Partition function of an Ising ferromagnet on the complete bipartite graph K(4,5)

Spins σ = ±1 on sites a to i have H = −ΣJσσ′ over 20 bonds.
J = 1: ae, af, ag, ah, ai, be, bf, bg, bh, bi, ce, cf, cg, ch, ci, de, df, dg, dh, di
Bound ln Z at kT = 2.

Bounds are rounded outwards (lower ones down, upper ones up), and the gaps between them come from the printed numbers.

As a trial state, keep only the tree ag, ah, be, bh, cf, ch, dh, di. Correlations multiply along it, with t = tanh(1/2) = 0.4621, so the other bonds' J⟨σσ⟩ are: ae via hb, t³; af via hc, t³; ai via hd, t³; bf via hc, t³; bg via ha, t³; bi via hd, t³; ce via hb, t³; cg via ha, t³; ci via hd, t³; de via hb, t³; df via hc, t³; dg via ha, t³. Gibbs–Bogoliubov adds (12t³)/T to 9 ln 2 + 8 ln cosh(1/2), so ln Z ≥ 7.791. Retuning the tree's correlations gives 10.770, with ah moving most, to 0.998.

If a random tree contains each bond with probability ρ, then H is the mean of tree models with couplings J/ρ, and convexity bounds ln Z from above. With the three trees
ae, ag, bf, bg, cg, ch, dh, di
ag, ah, be, bh, cf, ci, de, df
af, ai, be, bi, ce, de, dg, dh
equally likely, ln Z ≤ 9 ln 2 + (16/3) ln cosh(3/2) + (8/3) ln cosh(3/4) ≤ 11.490. Over all 32,000 spanning trees, ρ is the effective resistance: 2/5 on every bond. That gives 11.325.

Any n sites can hold Σρ ≤ n − 1, and within that limit the best ρ evens out |J|/ρ. The densest part is the whole graph, with Σ|J| = 20 for eight tree bonds. So ln Z ≤ 9 ln 2 + 8 ln cosh(5/4) ≤ 11.325, whatever the signs.

Splitting Z by the relative signs of some spins merges them into one, which feels the sum of their fields. Each line bounds one branch's ln Z with its own best ρ, after any constant ΣJσσ′/T among the merged spins.
a = b: field 2e + 2f + 2g + 2h + 2i; 8 ln 2 + 7 ln cosh(10/7) ≤ 11.0841
a = −b: field 0; 8 ln 2 + 6 ln cosh(5/6) ≤ 7.4244
a = b = c: field 3e + 3f + 3g + 3h + 3i; 7 ln 2 + 6 ln cosh(5/3) ≤ 10.9035
a = b = −c: field e + f + g + h + i; 7 ln 2 + 6 ln cosh(5/6) ≤ 6.7312
a = −b = c: field e + f + g + h + i; 7 ln 2 + 6 ln cosh(5/6) ≤ 6.7312
a = −b = −c: field −e − f − g − h − i; 7 ln 2 + 6 ln cosh(5/6) ≤ 6.7312
a = b = c = d: field 4e + 4f + 4g + 4h + 4i; 6 ln 2 + 5 ln cosh(2) ≤ 10.784
a = b = c = −d: field 2e + 2f + 2g + 2h + 2i; 6 ln 2 + 5 ln cosh(1) ≤ 6.328
a = b = −c = d: field 2e + 2f + 2g + 2h + 2i; 6 ln 2 + 5 ln cosh(1) ≤ 6.328
a = b = −c = −d: field 0; 6 ln 2 ≤ 4.159
a = −b = c = d: field 2e + 2f + 2g + 2h + 2i; 6 ln 2 + 5 ln cosh(1) ≤ 6.328
a = −b = c = −d: field 0; 6 ln 2 ≤ 4.159
a = −b = −c = d: field 0; 6 ln 2 ≤ 4.159
a = −b = −c = −d: field −2e − 2f − 2g − 2h − 2i; 6 ln 2 + 5 ln cosh(1) ≤ 6.328
The table sums Z over the branches, giving each its own retuned tree for the lower bound. The spins are picked greedily for the upper bound, in an untimed search. Gaps are relative to ln Z − 9 ln 2, which by enumeration is 4.595.
spins merged | ln Z ≥ | ln Z ≤ | gap | time
ab | 10.820 | 11.110 | 6.3% | 0.07 s
abc | 10.826 | 10.949 | 2.7% | 0.1 s
abcd | 10.833 | 10.834 | 0.022% | 0.01 s

Of 60 rings of 4 bonds, none is frustrated. Enumeration gives the levels −20 (×2), −12 (×10), −10 (×8), −6 (×40), … and ln Z = 10.833. Bethe's choice ρ = 1 gives 8.641, which the bounds already show to be too low. At other temperatures, without branching, ln Z is bounded as follows.
T | tree ≥ | exact | reweighted ≤
8 | 6.30 | 6.41 | 6.63
4 | 6.65 | 7.11 | 7.71
1 | 20.69 | 20.70 | 20.75
1/2 | 40.69 | 40.69 | 40.70